Four particles on a line with contact forces, of masses 2, 2, 6 and 3

In the 1D continuum (ħ = 1), four particles with masses 2, 2, 6 and 3 have
H = p₁²/4 + p₂²/4 + p₃²/12 + p₄²/6 − δ(x₁₂) − 4δ(x₁₃) − 3δ(x₁₄) − 4δ(x₂₃) − 3δ(x₂₄) − 2δ(x₃₄).
E is the bottom of the spectrum at zero total momentum, with no exchange symmetry imposed. Here xᵢⱼ = xᵢ − xⱼ.

Final and intermediate bounds are rounded outwards (lower ones down, upper ones up). Percentage gaps come from the printed bounds.

1. Pairs. If the momentum k is conjugate to a separation x, the lowest level of ak² − gδ(x) is −g²/(4a). A sum of such terms is at least the sum of their minima, and repulsions can be dropped. If each particle splits its kinetic energy equally among its pairs, they get a = 1/6, 1/9, 5/36, 1/9, 5/36, 1/12, and E ≥ −(1/(1/6) + 2·16/(1/9) + 2·9/(5/36) + 4/(1/12))/4 = −117.9.

2. Local energy. The kinks of ψ = exp(−0.2(5|x₁₂| + 30|x₁₃| + 18|x₁₄| + 30|x₂₃| + 18|x₂₄| + 20|x₃₄|)) cancel every δ. With the particles in a given order, ψ decays along each gap at a rate that sums the coefficients across it. Let Q = Σ (change of rate at a particle)²/(its mass). With rates in units of 0.2, Hψ/ψ = −0.02Q. Up to symmetry the orders are
1234: rates 53, 96, 56; Q = 53²/2 + 43²/2 + 40²/6 + 56²/3 = 3641
1243: rates 53, 96, 80; Q = 53²/2 + 43²/2 + 16²/3 + 80²/6 = 3481
1324: rates 53, 73, 56; Q = 53²/2 + 20²/6 + 17²/2 + 56²/3 = 2661
1342: rates 53, 73, 53; Q = 53²/2 + 20²/6 + 20²/3 + 53²/2 = 3009
1423: rates 53, 73, 80; Q = 53²/2 + 20²/3 + 7²/2 + 80²/6 = 2629
3124: rates 80, 73, 56; Q = 80²/6 + 7²/2 + 17²/2 + 56²/3 = 2281
By Barta's inequality the worst order, 1234, gives E ≥ −0.02·3641 = −72.82.

3. The same ψ as a trial state. An order's weight is its relative multiplicity (1 unless marked) over the product of its rates:
Σ weights = 1/284928 + 1/407040 + 1/216664 + 1/205057 + 1/309520 + 1/327040 ≤ 0.000021748,
Σ weights·Q = 3641/284928 + 3481/407040 + 2661/216664 + 3009/205057 + 2629/309520 + 2281/327040 ≥ 0.063754,
so E ≤ −0.02·0.063754/0.000021748 ≤ −58.62.

Result: −72.82 ≤ E ≤ −58.62. Relative to the trial state's total binding, 58.62, the gaps are 101% (equal shares) and 24.2% (local energy). Orders equivalent to 1234 hold 16.1% of ψ², and those equivalent to 1342, with the largest weight, hold 22.4%.

The same argument bounds each pair of fragments. Their largest Q add up to one of these values, each shown for one split:
234 and 1: 48²/2 + 10²/6 + 38²/3 = 1650
124 and 3: 23²/2 + 13²/2 + 36²/3 = 781
123 and 4: 35²/2 + 25²/2 + 60²/6 = 1525
34 and 12: 20²/6 + 20²/3 + 5²/2 + 5²/2 = 225
24 and 13: 18²/2 + 18²/3 + 30²/2 + 30²/6 = 870
So the break-up threshold is at least −0.02·1650 = −33, and the cluster is bound by at least 25.62.

Second case. Four particles with masses 2, 2, 6 and 3 have
H = p₁²/4 + p₂²/4 + p₃²/12 + p₄²/6 − 3δ(x₁₃) − 4δ(x₁₄) − 3δ(x₂₃) − 4δ(x₂₄) − 6δ(x₃₄).

1. Pairs. If each particle splits its kinetic energy equally among its attractive pairs, they get a = 11/72, 13/72, 11/72, 13/72, 1/12, and E ≥ −(2·9/(11/72) + 2·16/(13/72) + 36/(1/12))/4 = −25992/143 ≥ −181.8.

2. Local energy. The kinks of ψ = exp(−0.3(15|x₁₃| + 16|x₁₄| + 15|x₂₃| + 16|x₂₄| + 40|x₃₄|)) cancel every δ. With rates in units of 0.3, Hψ/ψ = −0.045Q. Up to symmetry the orders are
1234: rates 31, 62, 72; Q = 31²/2 + 31²/2 + 10²/6 + 72²/3 = 8117/3
1243: rates 31, 62, 70; Q = 31²/2 + 31²/2 + 8²/3 + 70²/6 = 1799
1324: rates 31, 71, 72; Q = 31²/2 + 40²/6 + 1²/2 + 72²/3 = 7427/3
1342: rates 31, 71, 31; Q = 31²/2 + 40²/6 + 40²/3 + 31²/2 = 1761
1423: rates 31, 71, 70; Q = 31²/2 + 40²/3 + 1²/2 + 70²/6 = 1831
3124: rates 70, 71, 72; Q = 70²/6 + 1²/2 + 1²/2 + 72²/3 = 7637/3
By Barta's inequality the worst order, 1234, gives E ≥ −0.045·(8117/3) ≥ −121.8.

3. The same ψ as a trial state.
Σ weights = 1/138384 + 1/134540 + 1/158472 + 1/68231 + 1/154070 + 1/357840 ≤ 0.000044911,
Σ weights·Q = (8117/3)/138384 + 1799/134540 + (7427/3)/158472 + 1761/68231 + 1831/154070 + (7637/3)/357840 ≥ 0.093353,
so E ≤ −0.045·0.093353/0.000044911 ≤ −93.5.

Result: −121.8 ≤ E ≤ −93.5. Relative to the trial state's total binding, 93.5, the gaps are 94.4% (equal shares) and 30.3% (local energy). Orders equivalent to 1234 hold 16.1% of ψ², and those equivalent to 1342, with the largest weight, hold 32.6%.

The same argument bounds each pair of fragments. Their largest Q add up to one of these values, each shown for one split:
234 and 1: 31²/2 + 25²/6 + 56²/3 = 1630
124 and 3: 16²/2 + 16²/2 + 32²/3 = 1792/3
123 and 4: 15²/2 + 15²/2 + 30²/6 = 375
34 and 12: 40²/6 + 40²/3 = 800
24 and 13: 16²/2 + 16²/3 + 15²/2 + 15²/6 = 1090/3
So the break-up threshold is at least −0.045·1630 ≥ −73.4, and the cluster is bound by at least 20.1.

Third case. Four particles with masses 2, 2, 6 and 3 have
H = p₁²/4 + p₂²/4 + p₃²/12 + p₄²/6 − δ(x₁₂) + δ(x₁₃) − 3δ(x₁₄) + δ(x₂₃) − 3δ(x₂₄) − 2δ(x₃₄).

1. Pairs. If each particle splits its kinetic energy equally among its attractive pairs, they get a = 1/4, 13/72, 13/72, 5/36, and E ≥ −(1/(1/4) + 2·9/(13/72) + 4/(5/36))/4 = −2153/65 ≥ −33.13.

2. Local energy. The kinks of ψ = exp(−0.1(10|x₁₂| − 15|x₁₃| + 36|x₁₄| − 15|x₂₃| + 36|x₂₄| + 40|x₃₄|)) cancel every δ. With rates in units of 0.1, Hψ/ψ = −0.005Q. Up to symmetry the orders are
1234: rates 31, 42, 112; Q = 31²/2 + 11²/2 + 70²/6 + 112²/3 = 5539
1243: rates 31, 42, 10; Q = 31²/2 + 11²/2 + 32²/3 + 10²/6 = 899
1324: rates 31, 71, 112; Q = 31²/2 + 40²/6 + 41²/2 + 112²/3 = 5769
1342: rates 31, 71, 31; Q = 31²/2 + 40²/6 + 40²/3 + 31²/2 = 1761
1423: rates 31, 71, 10; Q = 31²/2 + 40²/3 + 61²/2 + 10²/6 = 2891
3124: rates 10, 71, 112; Q = 10²/6 + 61²/2 + 41²/2 + 112²/3 = 6899
By Barta's inequality the worst order, 3124, gives E ≥ −0.005·6899 ≥ −34.50.

3. The same ψ as a trial state.
Σ weights = 1/145824 + 1/13020 + 1/246512 + 1/68231 + 1/22010 + 1/79520 ≤ 0.00016039,
Σ weights·Q = 5539/145824 + 899/13020 + 5769/246512 + 1761/68231 + 2891/22010 + 6899/79520 ≥ 0.37435,
so E ≤ −0.005·0.37435/0.00016039 ≤ −11.66.

Result: −33.13 ≤ E ≤ −11.66. Relative to the trial state's total binding, 11.66, the gaps are 184% (equal shares) and 196% (local energy). Orders equivalent to 3124 hold 7.8% of ψ², and those equivalent to 1243, with the largest weight, hold 47.9%.

The same argument bounds each pair of fragments. Their largest Q (0 for one without attraction) add up to one of these values, each shown for one split:
234 and 1: 25²/6 + 51²/2 + 76²/3 = 3330
124 and 3: 46²/2 + 26²/2 + 72²/3 = 3124
123 and 4: 5²/2 + 25²/2 + 30²/6 = 475
34 and 12: 40²/6 + 40²/3 + 10²/2 + 10²/2 = 900
24 and 13: 36²/2 + 36²/3 = 1080
So the break-up threshold is at least −0.005·3330 = −16.65, which is too low for −11.66 to prove binding.